Ising model on the trellis lattice, with J₁, J₂, J₂′, J₅ and h

The infinite trellis lattice has sites (0,0), (0,1), repeated with periods (2,0) and (1,2), with metric R² = x² + 3y². Each site has a spin σ = ±1, and H = Σ J σᵢσⱼ − Σ h σᵢ, counting each pair once, with couplings labelled by symmetry class.

class | R² | example | pairs per site
1 | 3 | (0,0) to (0,1) | 1/2
2 | 4 | (1,−1) to (0,0) | 1
2′ | 4 | (0,0) to (2,0) | 1
5 | 13 | (0,0) to (1,2) | 2

Bound the ground-state energy per site, E₀, for (J₁, J₂, J₂′, J₅, h) = (−3, 2, 2, 1, 2), (3, 2, −1, 1, 3), (5, 4, 4, 3, 12), (12, 8, 3, 1, 21), (3, 1, 1, 1, 1) and (−10, 1, 5, 2, 3).

With spatial averages M = ⟨σ⟩ and C = ⟨σᵢσⱼ⟩, the energy per site is E = (1/2)J₁C₁ + J₂C₂ + J₂′C₂′ + 2J₅C₅ − hM. An inequality that holds in every state of a small cluster can be averaged over all the cluster's symmetry images. That makes it a linear constraint on these moments in any configuration, periodic or not. Below, a, b, c, … are the values on a cluster's sites, in order, and brackets give the classes of their pairs. Each step adds a constraint that the last optimum violates, and minimizes E again. The steps were picked from a wider search, with the final certificate known.

For (−3, 2, 2, 1, 2), E = −2M − (3/2)C₁ + 2C₂ + 2C₂′ + 2C₅. Term by term, E ≥ −19/2 at the moments (M, C₁, C₂, C₂′, C₅) = (1, 1, −1, −1, −1).
On the pair a (0,0), b (1,2) [in class 5], L₁ = ⟨(1−a)(1−b)⟩ = 1 − 2M + C₅ ≥ 0. It was −2 at the last optimum; now linear programming gives E ≥ −15/2 at (0, 1, −1, −1, −1).
On the equilateral triangle a (1,−1), b (0,0), c (2,0) [ab, ac in class 2; bc in 2′], ⟨(a+b+c)²⟩ = 3 + 4C₂ + 2C₂′ ≥ 1, as the sum is odd, so L₂ = 1 + 2C₂ + C₂′ ≥ 0. It was −2; now E ≥ −11/2 at (0, 1, 0, −1, −1).
On (0,0), (0,1), (1,2) [ab in 1; bc in 2; ac in 5], (a−b+c)² ≥ 1 gives L₃ = 1 − C₁ − C₂ + C₅ ≥ 0. It was −1; now E ≥ −9/2 at (1/2, 1, 0, −1, 0).
On (0,0), (2,0) [in class 2′], L₄ = ⟨(1−a)(1−b)⟩ = 1 − 2M + C₂′ ≥ 0. It was −1; now E ≥ −25/6 at (1/3, 1, −1/3, −1/3, −1/3).
The certificate is E + 25/6 = (2/3)L₁ + (5/3)L₂ + (4/3)L₃ + (1/3)L₄ + (1/6)(1 − C₁), in which no term is negative. From above, a search of periodic cells suggests σ = −1 only where x ≡ 0 mod 3 (6-site cell). Per cell 0 of 3, 4 of 6, 4 of 6 and 8 of 12 pairs are antiparallel, which matches the optimum, so E₀ = −25/6.
Relative to the ordering energy (a uniformly random configuration’s energy minus this one’s), 25/6, the gap went 128%, 80%, 32%, 8.0%, 0, and dropping one constraint reopens it to 32% (L₁), 80% (L₂), 32% (L₃) or 8.0% (L₄). For general couplings the multipliers are (J₂ − 2J₂′ + 2J₅ + h)/3 on L₁, (2J₂ + 2J₂′ + 4J₅ − h)/6 on L₂, (2J₂′ + 4J₅ − J₂ − h)/3 on L₃, (4J₂′ + h − 2J₂ − 4J₅)/6 on L₄ and (2J₂ + 2h − 3J₁ − 4J₂′ − 8J₅)/6 on (1 − C₁). Varying J₂′ alone, the proof holds for 3/2 ≤ J₂′ ≤ 9/4. Below 3/2 the structure is beaten by σ = −1 only where x ≡ 0 mod 2 (4-site cell), with moments (0, 1, −1, 1, −1).

For (3, 2, −1, 1, 3), E = −3M + (3/2)C₁ + 2C₂ − C₂′ + 2C₅. With L₁ to L₄, E ≥ −13/2 at (0, −1, −1, 1, −1).
On the sites of L₃, (a+b+c)² ≥ 1 gives L₅ = 1 + C₁ + C₂ + C₅ ≥ 0. It was −2; now E ≥ −11/2 at (1, −1, −1, 1, 1).
On (1,−1), (0,0) [in class 2], L₆ = ⟨(1−a)(1−b)⟩ = 1 − 2M + C₂ ≥ 0. It was −2; now E ≥ −4 at (1/2, −1, 0, 1, 0).
On (0,0), (0,1) [in class 1], L₇ = ⟨(1−a)(1−b)⟩ = 1 − 2M + C₁ ≥ 0. It was −1; now E ≥ −23/6 at (1/3, −1/3, −1/3, 1, −1/3).
The certificate is E + 23/6 = (2/3)L₁ + (4/3)L₅ + (2/3)L₆ + (1/6)L₇ + (1 − C₂′). Take σ = −1 only where y ≡ 0 mod 3 (6-site cell). Per cell 2 of 3, 4 of 6, 0 of 6 and 8 of 12 pairs are antiparallel, which matches the optimum, so E₀ = −23/6.
Relative to the ordering energy, 23/6, the gap went 70%, 43%, 4.3%, 0, and dropping one constraint reopens it to 17% (L₁), 70% (L₅), 17% (L₆) or 4.3% (L₇). The simpler choice of σ = −1 only where x ≡ 0 mod 2 (4-site cell) has moments (0, 1, −1, 1, −1), so the certificate's nonzero term is L₇ = 2, and it lies (1/6)·2 = 1/3 above the lower bound.

For (5, 4, 4, 3, 12), E = −12M + (5/2)C₁ + 4C₂ + 4C₂′ + 6C₅. With L₁ to L₇, E ≥ −10 at (0, 0, 0, −1, −1).
On (1,−2), (0,0), (2,0) [bc in 2′; ab, ac in 5], (a+b+c)² ≥ 1 gives L₈ = 1 + C₂′ + 2C₅ ≥ 0. It was −2; now E ≥ −19/2 at (1/3, −1/3, −1/3, −1/3, −1/3).
On a (0,0), b (0,1), c (−1,2), d (1,2) [ab in 1; bc, bd in 2; cd in 2′; ac, ad in 5], ⟨(a+b+c+d−1)²⟩ = 5 − 8M + 2C₁ + 4C₂ + 2C₂′ + 4C₅ ≥ 1, so L₉ = 2 − 4M + C₁ + 2C₂ + C₂′ + 2C₅ ≥ 0. It was −4/3; now E ≥ −41/6 at (1/3, −1/3, 1/3, −1/3, −1/3).
The certificate is E + 41/6 = (1/3)L₁ + (7/6)L₄ + (1/2)L₇ + (5/6)L₈ + 2L₉. Take σ = −1 only where 2x + 3y ≡ 0, 5 mod 6 (6-site cell). Per cell 2 of 3, 2 of 6, 4 of 6 and 8 of 12 pairs are antiparallel, which matches the optimum, so E₀ = −41/6.
Relative to the ordering energy, 41/6, the gap went 46%, 39%, 0, and dropping one constraint reopens it to 2.4% (L₁), 17% (L₄), 4.9% (L₇), 24% (L₈) or 39% (L₉). For general couplings the multipliers are (2J₅ + h − J₁ − J₂ − 2J₂′)/3 on L₁, (4J₂′ + h − J₁ − J₂ − 4J₅)/6 on L₄, (J₁ − J₂)/2 on L₇, (J₁ − 2J₂ + 2J₂′ + 4J₅ − h)/6 on L₈ and J₂/2 on L₉. Varying h alone, the proof holds for 11 ≤ h ≤ 17. Below 11 the structure is beaten by σ = −1 only where 2x − y ≡ 0, 3 mod 8 (4-site cell), with moments (0, −1, 0, −1, 0). Above 17 it is beaten by σ = −1 only at (0,0), (2,1), with periods (4,0), (2,4) (8-site cell), with moments (1/2, 0, 0, 0, 0).

For (12, 8, 3, 1, 21), E = −21M + 6C₁ + 8C₂ + 3C₂′ + 2C₅. With L₁ to L₉, E ≥ −12 at (1/3, −1/3, −1/3, −1/3, 1/3).
The certificate is E + 12 = (3/2)L₂ + (1/2)L₄ + 3L₆ + 5L₇ + L₉. Take σ = −1 only where 2x − y ≡ 0, 1 mod 6 (6-site cell). Per cell 2 of 3, 4 of 6, 4 of 6 and 4 of 12 pairs are antiparallel, which matches the optimum, so E₀ = −12.
Relative to the ordering energy, 12, dropping one constraint reopens the gap to 25% (L₂), 4.2% (L₄), 50% (L₆), 31% (L₇) or 11% (L₉). As C₁ = −1/3 + (1/3)L₂ − (1/3)L₄ − (2/3)L₆ + L₇, any configuration within ε of E₀ has −1/3 − (2/3)ε ≤ C₁ ≤ −1/3 + (2/9)ε.

For (3, 1, 1, 1, 1), E = −M + (3/2)C₁ + C₂ + C₂′ + 2C₅. With L₁ to L₉, E ≥ −5/2 at (0, −1, 0, −1, 0).
The certificate is E + 5/2 = (1/8)L₂ + (1/4)L₅ + (5/8)L₈ + (1/4)L₉ + (1 + C₁). Take σ = −1 only where 2x − y ≡ 0, 3 mod 8 (4-site cell). Per cell 2 of 2, 2 of 4, 4 of 4 and 4 of 8 pairs are antiparallel, which matches the optimum, so E₀ = −5/2.
Relative to the ordering energy, 5/2, dropping one constraint reopens the gap to 20% (L₅) or 40% (L₈). Dropping just L₂ or L₉ costs nothing. As C₂′ = −1 + (1/2)L₂ − L₅ + (1/2)L₈ + (1 + C₁), and C₂′ ≥ −1 always, any configuration within ε of E₀ has −1 ≤ C₂′ ≤ −1 + 4ε.

For (−10, 1, 5, 2, 3), E = −3M − 5C₁ + C₂ + 5C₂′ + 4C₅. With L₁ to L₉, E ≥ −10 at (0, 1, 0, −1, 0).
The certificate is E + 10 = (1/2)L₂ + (3/2)L₄ + 2L₈ + 5(1 − C₁) + (1 + C₂′). Take σ = −1 only where 2x − y ≡ 0, 7 mod 8 (4-site cell). Per cell 0 of 2, 2 of 4, 4 of 4 and 4 of 8 pairs are antiparallel, which matches the optimum, so E₀ = −10.
Relative to the ordering energy, 10, dropping one constraint reopens the gap to 10% (L₂) or 15% (L₄). Dropping just L₈ costs nothing. The simpler choice of σ = +1 everywhere has moments (1, 1, 1, 1, 1), so the certificate's nonzero terms are L₂ = 4, L₈ = 4 and 1 + C₂′ = 2, and it lies (1/2)·4 + 2·4 + 2 = 12 above the lower bound.

The searches whose results were kept took 0.5 s.